Two-electron density-matrix bounds for HNCHCN with C2–N2 at 2 Å, (8e, 8o)

The model geometry is planar Cs, with these bond lengths in Å: C1–N1 1.27; C1–C2 1.43; C2–N2 1.15; N1–H1 1.02; C1–H2 1.07. Angles: C1–C2–N2 180°, C2–C1–N1 124°, H2–C1–N1 118°, H1–N1–C1 116°. Dihedral: C2–C1–N1–H1 0°. From there C2–N2 is set to 2 Å, the pieces moving rigidly. H is the Coulomb Hamiltonian of 8 electrons in the 8 natural orbitals of a ¹A′ CASSCF/cc-pVDZ solution, with 10 inner orbitals (10 a′) kept full. This finite model is defined by its integrals in double precision, and its lower bounds say nothing about the continuum.

Orbitals (Cs labels; main atomic weights):
1 (a″): π(C1–N1); C1 2p 47%, N1 2p 44%
2 (a′): σ(C2–N2); N2 2p 44%, C2 2p 29%
3 (a′): in-plane π(C2–N2); N2 2p 57%, C2 2p 41%
4 (a″): π(C2–N2); N2 2p 55%, C2 2p 36%
5 (a″): π*(C2–N2); N2 2p 44%, C2 2p 43%
6 (a′): in-plane π*(C2–N2); C2 2p 55%, N2 2p 43%
7 (a′): σ*(C2–N2); N2 2p 54%, C2 2s 22%
8 (a″): π*(C1–N1, C1–C2); C1 2p 52%, N1 2p 35%

The determinant Φ with occupations |22220000⟩ lies at −185.2568 hartree. E is H's lowest singlet eigenvalue, in millihartree (mEh) from there, and −E will be called the correlation energy. How closely does each positivity condition bound E, and what does it forbid?

Energy bounds are rounded outwards (lower ones down, upper ones up). The gaps and percentages that follow come from the printed numbers, and are rounded down where marked ≥.

⟨H⟩ is linear in the one- and two-electron density matrices (the moments), so its minimum under conditions that every state obeys is a lower bound, here certified in interval arithmetic. The minimizing moments are called the optimum. With annihilators a, occupations n = a†a and their total N, ⟨B†B⟩ ≥ 0 for any linear combination B of monomials aa (D), a†a† (Q) or a†a (G). For aaa (T1) or a†aa (T2), the three-electron terms cancel in ⟨B†B + BB†⟩ ≥ 0. The moments are spin-invariant, and obey the sum rules ⟨X(N − 8)⟩ = ⟨XS_z⟩ = 0 for X = 1 or a†a. So the 8 electrons form 10 singlet and 18 triplet pairs, as do the 8 holes. The 580 distinct moments fill blocks of these sizes.
operators | A′ | A″
D, Q, spin 0 | 20 | 16
D, Q, spin 1 | 12 | 16
G, spin 0 | 32 | 32
G, spin 1 | 32 | 32
T1, spin 1/2 | 84 | 84
T1, spin 3/2 | 28 | 28
T2, spin 1/2 | 256 | 256
T2, spin 3/2 | 112 | 112

H couples Φ by V = 181 mEh to a function with occupations |22202000⟩ that lies Δ = 177 above it, so those two alone reach about Δ/2 − √(V² + Δ²/4) = −113. Full CI (900 ¹A′ functions) gives a state Ψ with the leading weights |22220000⟩ 0.433, |22202000⟩ 0.110, |22111100⟩ 0.099, |22020200⟩ 0.093, |21120110⟩ 0.040, |21211010⟩ 0.036 and occupations 1.908, 1.757, 1.476, 1.434, 0.570, 0.523, 0.245, 0.087. With such a weight, Φ may lie well above the Hartree–Fock determinant, which would make relative gaps look smaller. Ψ proves E ≤ −390.74 and is numerically exact, so a lower bound's gap to that is its own slack. Among cheaper upper bounds, CISD (81 functions) gives −283, CISDT (289 functions) gives −291 and CISDTQ (611 functions) gives −374.0.

In the ladder, Pauli caps each spin orbital at one electron. An eigenvalue is the least value of a condition's mean square over B with coefficients of norm 1, and the last column has those below −10⁻⁵ of the next two conditions, at each optimum.
conditions | E ≥ | gap | gap over −E | seconds | eigenvalues
D | −4068 | 3677.26 | 941% | 0.1 | Q −3.0, G −12
D+Pauli | −3489 | 3098.26 | 793% | 0.1 | Q −1.0, G −6.0
DQ | −2492 | 2101.26 | 538% | 0.1 | G −3.0, T1 −0.50
DG | −423.5 | 32.76 | 8.4% | 0.2 | Q −0.12, T1 −0.12
DQG | −416.4 | 25.66 | 6.6% | 0.2 | T1 −0.039, T2 −0.055
DQG+T1 | −403.66 | 12.92 | 3.3% | 0.5 | T2 −0.018
DQG+T2 | −395.63 | 4.89 | 1.3% | 3.7 | T1 −0.00042
DQG+T1+T2 | −395.60 | 4.86 | 1.2% | 4.2 | –

D alone lets orbital 1 [π(C1–N1)] hold 3.95 electrons, and Pauli closes 16% of the D gap.

The D+Pauli optimum violates Q, for example on orbital 1 [π(C1–N1)]. For B = a†₁↑a†₁↓, B†B = (1−n₁↑)(1−n₁↓) = 1 − n₁↑ − n₁↓ + n₁↑n₁↓ has the mean 0.032 in Ψ, but −0.994 in that optimum. In all, Q closes 32% of the D+Pauli gap. Imposing this inequality alone gives E ≥ −3196, or 29% of the gain from Q.

The DQ optimum violates G, for example on orbitals 1 [π(C1–N1)] and 7 [σ*(C2–N2)]. For B = a†₁↑a₇↓, B†B = (1−n₁↑)n₇↓ = n₇↓ − n₁↑n₇↓ has the mean 0.006 in Ψ, but −1.382 in that optimum. In all, G closes 99% of the DQ gap. Imposing this inequality alone gains next to nothing. All of G on these 2 orbitals gains next to nothing.

The DG optimum violates Q, for example on orbitals 3 [in-plane π(C2–N2)] and 6 [in-plane π*(C2–N2)]. Take B₁ = a†₆↑a†₆↓ and B₂ = a†₃↑a†₃↓.
rounded mean of | Ψ | DG
B₁†B₁ = (1−n₆↑)(1−n₆↓) = 1 − n₆↑ − n₆↓ + n₆↑n₆↓ | 0.649 | 0.684
B₂†B₂ = (1−n₃↑)(1−n₃↓) = 1 − n₃↑ − n₃↓ + n₃↑n₃↓ | 0.172 | 0.112
B₁†B₂ = a₆↓a₆↑a†₃↑a†₃↓ = a†₃↑a†₃↓a₆↓a₆↑ | −0.326 | −0.311
In the last column the cross term's size exceeds the Cauchy–Schwarz limit √(0.684×0.112) = 0.277. For B = B₁ + 2B₂, ⟨B†B⟩ = 0.684 + 4×0.112 − 4×0.311 = −0.112, against 0.033 in Ψ. In all, Q closes 22% of the DG gap. Imposing this 2×2 block alone gives E ≥ −423.3, or 2.8% of the gain from Q. All of Q on these 2 orbitals gives E ≥ −423.2, or 4.2% of that gain.

The DQG optimum violates T1, for example on orbitals 2 [σ(C2–N2)], 3 [in-plane π(C2–N2)], 4 [π(C2–N2)], 6 [in-plane π*(C2–N2)] and 7 [σ*(C2–N2)]. Take B₁ = a₆↑a₄↑a₃↑ and B₂ = a₇↑a₄↑a₂↑ (braces are anticommutators).
rounded mean of | Ψ | DQG
{B₁†, B₁} = n₃↑n₄↑n₆↑ + (1−n₃↑)(1−n₄↑)(1−n₆↑) = 1 − n₃↑ − n₄↑ − n₆↑ + n₃↑n₄↑ + n₃↑n₆↑ + n₄↑n₆↑ | 0.018 | 0.007
{B₂†, B₂} = n₂↑n₄↑n₇↑ + (1−n₂↑)(1−n₄↑)(1−n₇↑) | 0.018 | 0.002
{B₁†, B₂} = [n₄↑ + (1−n₄↑)]a†₃↑a†₆↑a₇↑a₂↑ = a†₃↑a†₆↑a₇↑a₂↑ | −0.008 | −0.019
In the last column the cross term's size exceeds the Cauchy–Schwarz limit √(0.007×0.002) = 0.004. For B = B₁ + B₂, ⟨B†B + BB†⟩ = 0.007 + 0.002 − 2×0.019 = −0.029, against 0.020 in Ψ. In all, T1 closes 50% of the DQG gap. Imposing this 2×2 block alone gives E ≥ −415.8, or 4.7% of the gain from T1. All of T1 on these 5 orbitals gives E ≥ −412.3, or 32% of that gain.

The DQG optimum violates T2, for example on orbitals 2 [σ(C2–N2)], 3 [in-plane π(C2–N2)], 5 [π*(C2–N2)], 6 [in-plane π*(C2–N2)] and 7 [σ*(C2–N2)]. Take B₁ = a†₅↓a₆↑a₃↑ and B₂ = a†₅↓a₇↑a₂↑.
rounded mean of | Ψ | DQG
{B₁†, B₁} = n₃↑(1−n₅↓)n₆↑ + (1−n₃↑)n₅↓(1−n₆↑) = n₅↓ − n₃↑n₅↓ + n₃↑n₆↑ − n₅↓n₆↑ | 0.019 | 0.004
{B₂†, B₂} = n₂↑(1−n₅↓)n₇↑ + (1−n₂↑)n₅↓(1−n₇↑) | 0.019 | 0.001
{B₁†, B₂} = [(1−n₅↓) + n₅↓]a†₃↑a†₆↑a₇↑a₂↑ = a†₃↑a†₆↑a₇↑a₂↑ | −0.008 | −0.019
In the last column the cross term's size exceeds the Cauchy–Schwarz limit √(0.004×0.001) = 0.002. For B = B₁ + B₂, ⟨B†B + BB†⟩ = 0.004 + 0.001 − 2×0.019 = −0.033, against 0.022 in Ψ. In all, T2 closes 81% of the DQG gap. Imposing this 2×2 block alone gives E ≥ −415.9, or 2.4% of the gain from T2. All of T2 on these 5 orbitals gives E ≥ −411.9, or 22% of that gain.

The DQG+T1 optimum violates T2, for example on orbitals 2 [σ(C2–N2)], 3 [in-plane π(C2–N2)] and 4 [π(C2–N2)]. Take B₁ = a†₃↓a₄↑a₃↑ and B₂ = a†₂↓a₄↑a₂↑.
rounded mean of | Ψ | DQG+T1
{B₁†, B₁} = n₃↑(1−n₃↓)n₄↑ + (1−n₃↑)n₃↓(1−n₄↑) = n₃↓ − n₃↑n₃↓ + n₃↑n₄↑ − n₃↓n₄↑ | 0.0409 | 0.0438
{B₂†, B₂} = n₂↑(1−n₂↓)n₄↑ + (1−n₂↑)n₂↓(1−n₄↑) | 0.0334 | 0.0250
{B₁†, B₂} = [n₄↑ + (1−n₄↑)]a†₂↓a†₃↑a₃↓a₂↑ = a†₂↓a†₃↑a₃↓a₂↑ | −0.0300 | −0.0351
In the last column the cross term's size exceeds the Cauchy–Schwarz limit √(0.0438×0.0250) = 0.0331. For B = 2B₁ + 3B₂, ⟨B†B + BB†⟩ = 4×0.0438 + 9×0.0250 − 12×0.0351 = −0.0210, against 0.1042 in Ψ. In all, T2 closes 62% of the DQG+T1 gap. Imposing this 2×2 block alone gives E ≥ −403.61, or 0.6% of the gain from T2. All of T2 on these 3 orbitals gives E ≥ −403.61, or 0.6% of that gain.

The optima's moments, here and above, are uncertified. In this selection, n with no arrow counts both spins, and S is an orbital's spin.
rounded mean of | Ψ | DQG+T1+T2 | DQG+T1 | DQG | DQ
n₁ | 1.908 | 1.906 | 1.901 | 1.897 | 1.000
n₂ | 1.757 | 1.760 | 1.771 | 1.782 | 1.000
n₃ | 1.476 | 1.495 | 1.506 | 1.484 | 1.000
n₄ | 1.434 | 1.456 | 1.463 | 1.423 | 1.000
n₅ | 0.570 | 0.549 | 0.545 | 0.578 | 1.000
n₆ | 0.523 | 0.503 | 0.490 | 0.508 | 1.000
n₇ | 0.245 | 0.242 | 0.234 | 0.231 | 1.000
n₈ | 0.087 | 0.089 | 0.092 | 0.097 | 1.000
a†₅↑a†₅↓a₄↓a₄↑ | −0.333 | −0.326 | −0.325 | −0.297 | 0.000
a†₆↑a†₆↓a₃↓a₃↑ | −0.326 | −0.317 | −0.313 | −0.297 | 0.000
a†₇↑a†₇↓a₂↓a₂↑ | −0.213 | −0.210 | −0.216 | −0.209 | 0.000
S₃·S₄ | −0.073 | −0.075 | −0.076 | −0.099 | 0.968
S₅·S₆ | −0.073 | −0.076 | −0.075 | −0.111 | 0.988

So −395.60 ≤ E ≤ −390.74. CISD provably holds at least 283/416.4 ≥ 67.9% of the correlation energy by DQG, and 283/395.60 ≥ 71.5% by DQG+T1+T2.